Two spinless fermions in a harmonic trap with a dimple, in one dimension

Two spinless fermions (ħ = m = 1) move in the continuum on the whole line, in the potential v(x) = 0.5x² − exp(−(x − 1)²/0.25). They have the Rydberg-dressed repulsion w(r) = 1/[1 + r⁶]. E is the lowest level, and E′ the second level.

Bounds, including those on v and orbital energies, are rounded outwards (lower ones down, upper ones up). Gaps come from the printed numbers.

Cutting the line at ±5 with Neumann conditions can only lower E, and v ≥ 12.499 outside. With one or two particles out there, their repulsion dropped and the rest bounded as below, the energy is at least 0.225 + 12.499 = 12.724 or 2 × 12.499 = 24.998. So a lower bound for |x| < 5 holds on the whole line, up to 12.724.

Inside the cuts, orbitals 1 to 5 have energies of at least 0.225, 1.230, 2.374, 3.399, 4.395. Dropping w gives E ≥ 0.225 + 1.230 = 1.455.

A preliminary trial state gives E ≤ 1.67. Bazley's inequality w ≥ P[P(w + c)⁻¹P]⁻¹P − c holds for any projection P and shift c > 0. If P keeps the orbital products with energy under the cutoff 1.67 + c, all others stay at or above 1.67, and a finite matrix gives the bound. For the orbitals (1,2) alone, ⟨w⟩ ≈ 0.455 − 0.221 ≈ 0.234 would become 1/0.5920 − 1.5 ≈ 0.189 at c = 1.5. The cutoff 3.17 keeps (1,2) and (1,3), where 1/(w + 1.5) ≈ [[0.592, −0.019], [−0.019, 0.587]]. From unrounded entries and orbital energies, H becomes [[1.647, 0.053], [0.053, 2.806]], which gives 1.644. The best trial state's main configurations in the first eight orbitals have these uncertified weights.
orbitals | energy | in that matrix's lowest state | in the best trial state
(1,2) | 0.225 + 1.230 = 1.455 | 0.9979 | 0.9886
(2,3) | 1.230 + 2.374 = 3.604 | left out | 0.0060
(1,3) | 0.225 + 2.374 = 2.599 | 0.0021 | 0.0026
(1,4) | 0.225 + 3.399 = 3.624 | left out | 0.0013
(3,4) | 2.374 + 3.399 = 5.773 | left out | 0.0006
(2,5) | 1.230 + 4.395 = 5.625 | left out | 0.0003
all others | – | under 0.0005 | 0.0006

Rayleigh–Ritz with walls at ±5 gives upper bounds, and gaps are relative to w's effect, 0.208.
c | cutoff | Neumann states | lower | upper | gap | time
1.5 | 3.17 | 2 | 1.644 | 1.688 | 21% | 90 ms
3 | 4.67 | 6 | 1.658 | 1.670 | 5.8% | 90 ms
7 | 8.67 | 18 | 1.6623 | 1.6636 | 0.63% | 60 ms
15 | 16.67 | 67 | 1.662668 | 1.662765 | 0.047% | 90 ms
30 | 31.67 | 190 | 1.662710 | 1.662740 | 0.014% | 0.17 s
At the fixed cutoff 16.67, c = 0.75 gives 1.661611, c = 7.5 gives 1.662579, c = 15 gives 1.662668 and c = 16.5 gives only the omitted states' 16.67 − 16.5 = 0.17. Altogether 1.662710 ≤ E ≤ 1.662740.

The same method encloses the other states.
state | bound without w (inside the cuts) | main orbitals and weight | lower | upper | minus E
second level | 2.599 | (1,3), 98% | 2.826036 | 2.826067 | [1.163296, 1.163357]
third level | 3.604 | (2,3), 66% | 3.816414 | 3.816450 | [2.153674, 2.153740]

Other repulsions give:
w | E | E′ − E
0.1/[1 + r⁶] | [1.47978, 1.47979] | [1.14614, 1.14616]
0.25/[1 + r⁶] | [1.51338, 1.51339] | [1.14901, 1.14903]
0.5/[1 + r⁶] | [1.56649, 1.56651] | [1.15380, 1.15384]
1.5/[1 + r⁶] | [1.74709, 1.74715] | [1.17234, 1.17247]